Charge transfer with three strictly correlated electrons on 10 sites of a square lattice

A finite lattice model has three electrons, at most two per site. The sites are A (1,0), B (2,0), C (3,0), D (1,1), E (2,1), F (0,2), G (1,2), H (2,2), J (0,3), K (1,3):

    A B C
    D E
  F G H
  J K

The softened Coulomb pair energy 300/√(r² + 9) is rounded to w = 95, 90, 83, 80, 73, 71, 69, 64, 58 at squared distances r² = 1, 2, 4, 5, 8, 9, 10, 13, 18. A pair on one site has w = 100. For 0 ≤ x ≤ 0.8 the mean occupations are ρ = A 0.3, B 0.3, C x, D 0.6, E 0.8 − x, F 0.2, G 0.3, H 0.3, J 0.1, K 0.1. A plan is a mixture of configurations (lists of occupied sites) with these means, and V(x) is the least mean repulsion of any plan.

The pair energies are
    A   B   C   D   E   F   G   H   J   K
A 100  95  83  95  90  80  83  80  69  71
B     100  95  90  95  73  80  83  64  69
C         100  80  90  64  73  80  58  64
D             100  95  90  95  90  80  83
E                 100  80  90  95  73  80
F                     100  95  83  95  90
G                         100  95  90  95
H                             100  80  90
J                                 100  95
K                                     100

Lower bounds. For a potential u on the sites, let c be the least of repulsion minus summed u over the 210 configurations. Averaging over a plan gives V(x) ≥ c + Σ u_i ρ_i(x), a line of slope u_C − u_E. Each u below is optimal at the stated x, and a configuration that attains c is in brackets.
1. At x = 0, u = (23, 22, 5, 39, 36, 15, 31, 29, 0, 8) has c = 263 − 90 = 173 (AEG) and Σuρ = 87.5 − 31x, so V ≥ 260.5 − 31x.
2. At x = 0.8, u = (31, 37, 24, 40, 40, 16, 30, 32, 0, 9) has c = 239 − 85 = 154 (ACG) and Σuρ = 99.1 − 16x, so V ≥ 253.1 − 16x.
3. Lines 1 and 2 cross at x ≈ 0.49, where u = (32, 31, 17, 41, 41, 17, 31, 32, 0, 9) has c = 239 − 80 = 159 (ACG) and Σuρ = 99.5 − 24x, so V ≥ 258.5 − 24x.
4. Lines 1 and 3 cross at x ≈ 0.29, where u = (27, 25, 9, 41, 38, 17, 31, 30, 0, 9) has c = 265 − 98 = 167 (ADH) and Σuρ = 93.2 − 29x, so V ≥ 260.2 − 29x.
5. Lines 2 and 3 cross at x ≈ 0.68, where u = (31, 31, 17, 40, 40, 16, 30, 31, 0, 9) has c = 239 − 78 = 161 (ACG) and Σuρ = 97 − 23x, so V ≥ 258 − 23x.
6. Lines 1 and 4 cross at x = 0.15, where u = (28, 26, 9, 43, 39, 17, 31, 29, 0, 8) has c = 265 − 100 = 165 (ADH) and Σuρ = 95.4 − 30x, so V ≥ 260.4 − 30x.
7. Lines 3 and 4 cross at x = 0.34, where u = (32, 31, 17, 43, 43, 17, 31, 32, 0, 9) has c = 263 − 106 = 157 (AEG) and Σuρ = 102.3 − 26x, so V ≥ 259.3 − 26x.

Upper bounds. At both ends, and wherever the highest line changes, a plan attains it:
x = 0: 0.3 AEG + 0.2 BDH + 0.2 EEF + 0.1 BDK + 0.1 DDH + 0.1 DEJ costs 0.3·263 + 0.2·263 + 0.2·260 + 0.1·242 + 0.1·280 + 0.1·248 = 260.5.
Lines 1 and 6, x = 0.1: 0.2 AEG + 0.2 BDH + 0.2 EEF + 0.1 AEJ + 0.1 BDK + 0.1 CDG + 0.1 DDH costs 0.2·263 + 0.2·263 + 0.2·260 + 0.1·232 + 0.1·242 + 0.1·248 + 0.1·280 = 257.4.
Lines 6 and 4, x = 0.2: 0.2 BDH + 0.2 CDG + 0.2 EEF + 0.1 ADH + 0.1 AEG + 0.1 AEJ + 0.1 BDK costs 0.2·263 + 0.2·248 + 0.2·260 + 0.1·265 + 0.1·263 + 0.1·232 + 0.1·242 = 254.4.
Lines 4 and 7, x = 0.9/3 = 0.3: 0.3 BDH + 0.2 CDG + 0.1 AEG + 0.1 AEJ + 0.1 AEK + 0.1 CDF + 0.1 EEF costs 0.3·263 + 0.2·248 + 0.1·263 + 0.1·232 + 0.1·241 + 0.1·234 + 0.1·260 = 251.5.
Lines 7 and 3, x = 0.8/2 = 0.4: 0.3 BDH + 0.2 CDG + 0.1 AEG + 0.1 AEJ + 0.1 AEK + 0.1 CDF + 0.1 CEF costs 0.3·263 + 0.2·248 + 0.1·263 + 0.1·232 + 0.1·241 + 0.1·234 + 0.1·234 = 248.9.
Lines 3 and 5, x = 0.5: 0.3 BDH + 0.2 CDG + 0.1 ACG + 0.1 AEJ + 0.1 AEK + 0.1 CDF + 0.1 CEF costs 0.3·263 + 0.2·248 + 0.1·239 + 0.1·232 + 0.1·241 + 0.1·234 + 0.1·234 = 246.5.
Lines 5 and 2, x = 4.9/7 = 0.7: 0.3 BDH + 0.2 ACG + 0.1 ACK + 0.1 CDF + 0.1 CDG + 0.1 CDJ + 0.1 CEF costs 0.3·263 + 0.2·239 + 0.1·218 + 0.1·234 + 0.1·248 + 0.1·218 + 0.1·234 = 241.9.
x = 0.8: 0.2 ACG + 0.2 CDF + 0.2 CDH + 0.1 ACK + 0.1 BBJ + 0.1 BDH + 0.1 CDG costs 0.2·239 + 0.2·234 + 0.2·250 + 0.1·218 + 0.1·228 + 0.1·263 + 0.1·248 = 240.3.
Mixing neighbouring plans attains it in between, so V is exact throughout. Its greatest sag below its end-to-end chord is 1.5, and relative to that the largest gap was 97% with 2 lines, 18% with 3, 12% with 4 and 8.0% with 5 or 6.

At a kink two potentials are optimal, so their difference stops a combination of counts n from fluctuating:
x | slope | in every optimal plan
0.1 | −31 → −30 | 5n(A) + 4n(BCD) + 3n(E) + 2n(F) = 8
0.2 | −30 → −29 | n(HK) − n(ABE) − 2n(D) = −2
0.3 | −29 → −26 | 8n(C) + 6n(B) + 5n(AE) + 2n(DH) = 10
0.4 | −26 → −24 | n(DE) = 1
0.5 | −24 → −23 | n(BCJK) = 1
0.7 | −23 → −16 | 7n(C) + 6n(B) + n(H) = 7, and also n(BC) = 1
For any bias b between −23 and −16, V(x) − bx is least at x = 0.7.